Frustrating spins 1 on a ring of 7 with one edge capped

All 8 sites have spin s = 1. H = Σ J Sᵢ·Sⱼ over 9 bonds:
J = 1 on 1–7, 2–3, 3–4, 4–5, 5–6, 6–7
J = −1 on 1–8, 2–8
J = x on 1–2
As x rises from 0, bound the first point x* at which the ground state's total spin changes.

Bounds are rounded outwards (lower ones down, upper ones up), and the intercepts and slopes of the states' lines are rounded up. Percentages come from the printed bounds.

Write H = A + xB. For x ≤ 0, Lieb–Mattis applies to the sublattices {1,2,4,6,8} and {3,5,7}, of spins 5×1 = 5 and 3×1 = 3, so S = 2. Let E be the lowest energy with S = 2, and F that of the other 8 sectors. Certified diagonalization (<0.1 s) gives, at x = 0:
S | multiplets | energy ≥ | slope ⟨B⟩ ≤
0 | 91 | −7.633 | 0.190
1 | 232 | −9.032 | 0.708
2 | 280 | −10.302 | 0.789
3 | 238 | −9.226 | 0.855
4 | 154 | −7.692 | 0.921
5 | 76 | −5.612 | 0.956
The 3 sectors left out have energy ≥ −3.009.

Split B into solvable pieces:
  S₁·S₂ ≥ −1×(1 + 1) = −2
So B ≥ −2. By Weyl, F ≥ −9.226 − 2x while E's state at x = 0 gives E ≤ −10.301 + 0.789x, so x* ≥ 1.075/2.789 ≥ 0.385.

E and F are concave, so they lie above their chords and below their states' lines ⟨A⟩ + x⟨B⟩. The spin holds while one of E's lines is under F's chords, and has changed once one of F's lines is under E's chords. A coarse scan first finds the spin changed at x = 1, so start there.
x = 1: E ≥ −9.744 with line −9.885 + 0.143x, and F ≥ −9.926 (S = 1) with line −8.693 − 1.232x.
  −9.885 + 0.143x minus F's chord is −0.659 at 0 and 0.184 at 1, so x* ≥ 1×0.659/0.843 ≥ 0.78.
  −8.693 − 1.232x minus E's chord is 1.609 at 0 and −0.181 at 1, so x* ≤ 1×1.609/1.79 ≤ 0.90.
x = 0.85: E ≥ −9.78 with line −10.057 + 0.328x, and F ≥ −9.744 (S = 1) with line −8.723 − 1.2x.
  [0, 0.85] is safe: at worst, at 0.85, −9.778 < −9.744.
  −10.057 + 0.328x minus F's chord is −0.0342 at 0.85 and 0.197 at 1, so x* ≥ 0.85 + 0.15×0.0342/0.2312 ≥ 0.8721.
  −8.723 − 1.2x minus E's chord is 0.037 at 0.85 and −0.179 at 1, so x* ≤ 0.85 + 0.15×0.037/0.216 ≤ 0.8757.
x = 0.877: E ≥ −9.7707 with line −10.0317 + 0.2978x, and F ≥ −9.776 (S = 1) with line −8.718 − 1.2062x.
  −10.0317 + 0.2978x minus F's chord is −0.03457 at 0.85 and 0.0054706 at 0.877, so x* ≥ 0.85 + 0.027×0.03457/0.0400406 ≥ 0.8733.
  −8.718 − 1.2062x minus E's chord is 0.03673 at 0.85 and −0.0051374 at 0.877, so x* ≤ 0.85 + 0.027×0.03673/0.0418674 ≤ 0.8737.

So 0.8733 ≤ x* ≤ 0.8737. The width is 0.046% of the lower end, and Weyl's bound reached 44% of that end. To first order in x, S = 0 would cross at (−7.633 + 10.302)/(0.789 − 0.19) ≈ 4.46. Classical spins start to cant near 0.667. Further diagonalization finds a ground state with S = 1 at x = 0.876, 1, 1.5, 2, 3 and 5; S = 2 at x = 10.